Sum-rule bounds on the π polarizability of [CH₂CHCHCHO]⁻

C₄H₅O⁻ is the planar all-trans zigzag CH₂–CH–CH–CH–O, numbered 1 to 5 in that order. Its chain bonds lie in the yz plane at ±30° to +y, with the even atoms towards +z, and all its angles are 120°. It has C1–C2 = 1.38, C2–C3 = 1.43, C3–C4 = 1.41, C4–O5 = 1.26 and C–H = 1.09 Å. Ĥ is the Coulomb Hamiltonian of 6 π electrons (32 more are frozen) in 5 orbitals: π₁² π₂² π₃² of Hartree–Fock (RHF) in cc-pVDZ, and the 2 virtual π combinations closest to the STO-3G space. Its rounded integrals define a finite-basis problem, not the continuum one. Energies are in Eh, with totals counted from E(RHF) = −229.205 Eh. The Fock levels are π₁ −0.304 (44% on O5), π₂ −0.215 (38% on C2), π₃ −0.050 (42% on C3), π₄ 0.438 and π₅ 0.590 (32% on C3). Percentages are uncertified weights of orbitals on atoms and, below, of vectors in excitations i → a of the RHF determinant (only the largest are listed).

ψ is the lowest of 50 ¹A′ states (in Cs). An excited state n, at ω above it, has strength s = |⟨n|Y|ψ⟩|², where Y sums the electrons' coordinates. Bound α_yy = 2Σs/ω, and likewise α_zz, in atomic units, from the sums m_k = Σsωᵏ, which are expectation values in ψ, and a sharp floor under ω. Bounds are rounded outwards. Widths are taken from the printed bounds; other table entries, intermediate steps and diagnostics use unrounded values.

Y takes ψ into 49 excited ¹A′ states, as 88% π₃ → π₄. The lowest (85% π₃ → π₄) has ω ≥ Δ = 0.273. Both ψ and Δ come from an untimed diagonalization, and are then verified. The sums are m₀ = 7.84093, m₁ = 2.24489, m₂ = 0.679616 and m₃ = 0.233804. Putting every ω at Δ gives Unsöld's α_yy ≤ 2m₀/Δ = 15.682/0.273 ≈ 57.5. The mean is a₁ = m₁/m₀ = 0.28630, so by convexity α_yy ≥ 15.682/0.28630 ≈ 54.7. With the variance b₁² = m₂/m₀ − a₁² ≈ 0.004705, the worst case is a 2×2 matrix with elements a₁, b₁ and a* that has one level at Δ. That needs a* = 0.273 + 0.004705/(0.28630 − 0.273) ≈ 0.627, so α_yy ≤ 15.682/(0.28630 − 0.004705/0.6267) ≈ 56.3. From m₃ the true element is a₂ ≈ 0.7770, and 15.682/(0.28630 − 0.004705/0.7770) ≈ 55.95 is a lower bound again. In general the sums through m_2k fix k Lanczos steps, and α_yy = 2m₀/(a₁ − b₁²/(a₂ − b₂²/…)). As the derivatives of 1/ω alternate in sign, this is too low when cut off after a_k (Gauss), and too high when closed by the a* that puts a pole at Δ (Radau):
k | a_k | b_k | a* | α_yy ≥ | ≤ | width/middle
1 | 0.2863 | 0.06859 | 0.6267 | 54.7 | 56.3 | 2.9%
2 | 0.7770 | 0.2704 | 0.7594 | 55.95 | 56.13 | 0.32%
3 | 0.8995 | 0.2904 | 0.8750 | 56.098 | 56.118 | 0.036%
4 | 1.218 | 0.3833 | 0.7008 | 56.1119 | 56.1151 | 0.0057%

The 4 steps take 0.3 ms. At k = 2, Gauss puts the rounded strengths 7.696 at 0.277 and 0.145 at 0.786, and Radau 7.473 at 0.273, 0.334 at 0.508 and 0.034 at 1.042. The uncertified spectrum's main lines are 7.48 at 0.273 (85% π₃ → π₄), 0.104 at 0.459 (62% π₁ → π₄) and 0.162 at 0.518 (59% π₂ → π₅). Radau's pole at Δ gives 98% of its bound, and the real level 98% of α_yy. The upper side has 8.6% of the unrounded slack. The oscillator strengths sum to 2m₁ = 4.49, against 6 active electrons.

Z takes ψ into 49 excited ¹A′ states, as 37% π₁ → π₅, 27% π₂ → π₄ and 16% π₂ → π₅. The lowest (85% π₃ → π₄) has ω ≥ Δ = 0.273. Here m₀ = 1.332, so α_zz ≤ 2.664/0.273 ≈ 9.76, and then:
k | a_k | b_k | a* | α_zz ≥ | ≤ | width/middle
1 | 0.5287 | 0.1246 | 0.3337 | 5.03 | 5.53 | 9.5%
2 | 0.6755 | 0.3075 | 0.5496 | 5.268 | 5.352 | 1.6%
3 | 0.8164 | 0.3043 | 0.6201 | 5.318 | 5.333 | 0.28%

By each table's last row, the difference α_yy − α_zz lies in [50.7789, 50.7971], and its sign is settled at k = 1. At a frequency ν < 0.273, 2/ω becomes 1/(ω − ν) + 1/(ω + ν). At k = 4, the ν² coefficient of α_yy lies in [738.20, 738.70], and α_yy(ν) in:
ν | k = 1 | k = 2 | k = 4
0.082 | [59.6, 61.8] | [61.30, 61.60] | [61.5638, 61.5715]
0.16 | [79.6, 85.3] | [83.8, 85.0] | [84.797, 84.849]
0.25 | [230, 345] | [301, 342] | [335.4, 340.0]

Changing C4–O5 from 1.26 Å, with new orbitals:
C4–O5 | Δ | m₀ | a₁ | b₁ | α_yy at k = 1 | at k = 4
1.10 Å | 0.291 | 7.150 | 0.3158 | 0.0923 | [45.2, 47.3] | [47.1716, 47.1751]
1.40 Å | 0.262 | 7.954 | 0.2753 | 0.0666 | [57.7, 59.4] | [59.2162, 59.2211]
1.50 Å | 0.261 | 7.601 | 0.2787 | 0.0706 | [54.5, 56.5] | [56.1999, 56.2059]

So α_yy is higher at 1.40 Å than at any other value shown.